The electron repulsion of nitrite from energy bounds alone

Nitrite, NO₂⁻, lies in the yz plane, with z pointing from N along the bisector of its two equal bonds. It has N–O = 1.26 Å and ∠ONO = 116°. Ĥ is the Coulomb Hamiltonian of 10 electrons (14 more are frozen) in 9 orbitals: 3b₂² 1b₁² 4b₂² 1a₂² 6a₁² of Hartree–Fock (RHF) in aug-cc-pVDZ, and the span of their 4 most occupied MP2 natural virtuals. Its rounded integrals define a finite-basis problem, not the continuum one. Energies are in mEh, with totals counted from E(RHF) = −204.120 Eh. The Fock levels are 3b₂ −430 (78% on O), 1b₁ −388 (58% on O), 4b₂ −213 (100% on O), 1a₂ −189 (100% on O), 6a₁ −161 (66% on O), 2b₁ 504 (55% on N), 5b₂ 989 (54% on N), 7a₁ 995 and 8a₁ 1095. Percentages are uncertified weights of orbitals on sets of like atoms and, below, of vectors in excitations i → a of the RHF determinant (only the largest are listed).

ψ is the lowest of 1374 ¹A₁ states (in C₂v), and A is the electron repulsion, Σ1/r_ij over pairs of the 10 active electrons (in Eh). Operators are projected on these states. Enclose ⟨A⟩ in ψ from the concavity of the lowest energy of Ĥ + λA, using a sharp floor under the second level and these trial states, found anew at each λ in fixed orbitals: configuration interaction truncated by excitation rank. Bounds are rounded outwards. Widths are taken from the printed bounds; other table entries, intermediate steps and diagnostics use unrounded values.

As exceptions, the worked example's bounds on ⟨A⟩, its δ, each λ* and ratios quoted in the text come from the printed numbers. The Ritz bound U is rounded up, and Temple's L down.

The RHF value is 18.9. A's spectrum lies between A₋ = 16.95 and A₊ = 24.1. With ψ as a trial state, the lowest ¹A₁ level of Ĥ + λ(A − 18.91) obeys E₀(λ) ≤ E₀(0) + λ(⟨A⟩ − 18.91). So ⟨A⟩ is enclosed by a Ritz bound U ≥ E₀(0) and Temple's L = E − σ²/(β − E) ≤ E₀(±λ), where E and σ are a trial state's mean energy and spread. β is the second level (at λ = 0, 64% 1b₁ → 2b₁) rounded down, and is proved by an untimed Cholesky factorization after lifting the lowest state. λ is in mEh per Eh.

CISDT (277 functions) has U = −113.2. At λ = 200, L = −183.15 − 177.17²/(394 + 183.15) ≈ −237.6, so ⟨A⟩ ≥ 18.91 + (−237.6 + 113.2)/200 ≈ 18.28. At λ = −200, L = −109.57 − 87.632²/(352 + 109.57) ≈ −126.3, so ⟨A⟩ ≤ 18.91 + (−113.2 + 126.3)/200 ≈ 18.98.
λ | E | σ | β | L | ⟨A⟩
−1000 | −882.1 | 211 | −542 | −1013.3 | ≤ 19.82
−500 | −233.8 | 56.0 | 170 | −241.6 | ≤ 19.17
−200 | −109.6 | 87.6 | 352 | −126.3 | ≤ 18.98
−100 | −103.1 | 109 | 397 | −126.7 | ≤ 19.05
−50 | −106.1 | 120 | 410 | −134.0 | ≤ 19.33
0 | −113.3 | 131 | 416 | −145.8 | –
50 | −124.6 | 143 | 417 | −162.2 | ≥ 17.93
100 | −140.1 | 154 | 414 | −182.9 | ≥ 18.21
200 | −183.1 | 177 | 394 | −237.6 | ≥ 18.28
500 | −401.8 | 257 | 235 | −505.9 | ≥ 18.12
1000 | −987.1 | 441 | −285 | −1264.4 | ≥ 17.75

Summed over excited states, the uncertified curvature −E₀″(0) is χ = 2×0.151²/707 (75% 6a₁ → 7a₁) + 2×0.140²/762 (69% 4b₂ → 5b₂) + 2×0.692²/917 (70% 6a₁ → 8a₁) + 2×0.408²/1101 (47% 3b₂ → 5b₂) + … ≈ 0.00168. If the uncertainty δ = U − L(0) = 32.6 and χ stayed constant, ±λ would give a width of 2δ/λ + χλ, which is least, 0.66, at λ* = √(65.2/0.00168) ≈ 200. Of the actual 0.70, rounding aside, about 49% comes from curvature, 44% from the errors of L and the rest from the error of U. Upper bounds E cannot replace L: doing so at λ = ±10 would claim [18.7164, 18.7330], and miss the true 18.7098.

For each trial space, trying round λ in a range set by λ*, the excitation gap and A's spread, and with the width in units of 0.197, the distance from RHF's 18.907 to the uncertified true 18.710:
trial | dimension | ms each | δ | λ* | best λ tried | lower | upper | width
RHF | 1 | <0.1 | 550 | 810 | ±200 | A₋ | 21.6 | 24
CISD | 67 | 0.7 | 52 | 250 | ±200 | 18.13 | 19.14 | 5.1
CISDT | 277 | 4 | 33 | 200 | ±200 | 18.28 | 18.98 | 3.6
CISDTQ | 720 | 45 | 2.4 | 53 | ±50 | 18.61 | 18.80 | 0.96
CISDTQ5 | 1119 | 160 | 0.62 | 27 | ±20 | 18.659 | 18.756 | 0.49
CISDTQ56 | 1328 | 280 | 0.026 | 5.6 | ±5 | 18.700 | 18.720 | 0.10

From CISDT to CISDTQ56, δ shrinks 1300-fold and the width 35-fold. The RHF value, 18.90698, is first excluded by CISDTQ, and CISDTQ56 proves that correlation in this space lowers ⟨A⟩ by 0.186 to 0.207 Eh.

Varying N–O, with new orbitals but λ kept near its best value above, CISDTQ56 gives:
N–O | RHF value | β − U | δ | λ | lower | upper
1.10 Å | 19.81 | 714 | 0.0094 | ±2 | 19.619 | 19.635
1.26 Å | 18.91 | 534 | 0.026 | ±5 | 18.700 | 18.720
1.70 Å | 16.84 | 232 | 0.15 | ±20 | 16.451 | 16.495

So ⟨A⟩ falls at each step from 1.10 Å to 1.70 Å.